A one-dimensional cluster A₂B with contact forces

The real line holds two bosons A of mass 9 and one particle B of mass 5. H = Σpᵢ²/2mᵢ + Σgᵢⱼδ(xᵢ − xⱼ) over three pairs (ħ = 1), where g(AA) = −2 and g(AB) = −1. Is A₂B stable, and where is the bottom E of its spectrum?

Decimal bounds, including those on the margin of stability, are rounded outwards (lower ones down, upper ones up). Percentages come from the printed bounds.

A pair of reduced mass μ has the cusp exp(−κ|x|), with κ = −μg: κ(AA) = 2 × 9/2 = 9 and κ(AB) = 1 × 45/14 = 45/14. So A₂ is bound at −½ × 9 × 2 = −9 and AB is bound at −½ × 45/14 × 1 = −45/28.

Hall–Post: the internal kinetic energy is the sum of the pairs' relative ones with weights (mᵢ + mⱼ)/23, and each weight divides that pair's energy. That gives E ≥ −9/(18/23) − 2 × (45/28)/(14/23) = −3289/196 ≥ −16.7807.

Barta: E is at least the least Hψ/ψ of any positive ψ. The product ψ of the three cusps cancels every δ, and decays in each gap at the rate a = Σκ of the pairs spanning it. With vᵢ = −∂ᵢ ln ψ/mᵢ, the two orderings up to reflection have
ordering | a | v | Hψ/ψ = −Σ½mv² | probability
AAB | 171/14, 45/7 | −19/14, 9/14, 9/7 | −3249/392 − 729/392 − 405/98 = −2799/196 | 19/24
ABA | 171/14, 171/14 | −19/14, 0, 19/14 | −3249/392 − 3249/392 = −3249/196 | 5/24
The least value, in ABA, proves E ≥ −3249/196 ≥ −16.5766. The probabilities go as 1/Πa, halved for ABA with no separate mirror image, and averaging gives E ≤ −1653/112 ≤ −14.7589.

The v need not be a gradient. Squaring ∂ᵢ + mᵢvᵢ proves E ≥ −max Σ½mv² whenever the separation speeds of two neighbours, before and after their exchange, add up to at least −2g: 4 for AA and 2 for AB. The optimum rounds to this, with v reversed and negated in mirror images.
ordering | v | Σ½mv²
AAB | −1.37, 0.63, 1.35 | 14.78835
ABA | −1.28, 0, 1.28 | 14.7456
In AAB, for instance, AA has 2 × 2 = 4 and AB has 0.72 + 1.28 = 2 with ABA. Hence E ≥ −14.78835.

For an upper bound, let the rate in a gap depend freely on the two groups that it separates: a = 12.2 for A–AB and 6.6 for B–A₂.
ordering | probability | v | Σ½mv² | contacts Σga
AAB | 0.7871 | −61/45, 28/45, 1.32 | 14.37 | −24.4 − 6.6 = −31
ABA | 0.2129 | −61/45, 0, 61/45 | 16.54 | −12.2 − 12.2 = −24.4
The unrounded entries give E ≤ −14.7655, and sums of 3, 8 and 24 such functions, with identical particles told apart and then symmetrized, give −14.7681, −14.7701 and −14.7707 (0.56 s).

Against E ≤ −14.7707, relative gaps are 14% for Hall–Post, 12% for Barta and 0.053% for the unrounded v, whose bound is −14.7786 (6 ms). Uncertified, the optimum's multipliers (and the trial state) give probability 0.774 (0.781) to AAB and 0.226 (0.219) to ABA, while ⟨δ⟩ is 9.57 (9.56) for AA and 5.21 (5.22) for AB.

Thresholds are −9 for B + A₂ and −45/28 for A + AB. So A₂B is stable, by at least 5.7707 and at most 5.7786, against B + A₂.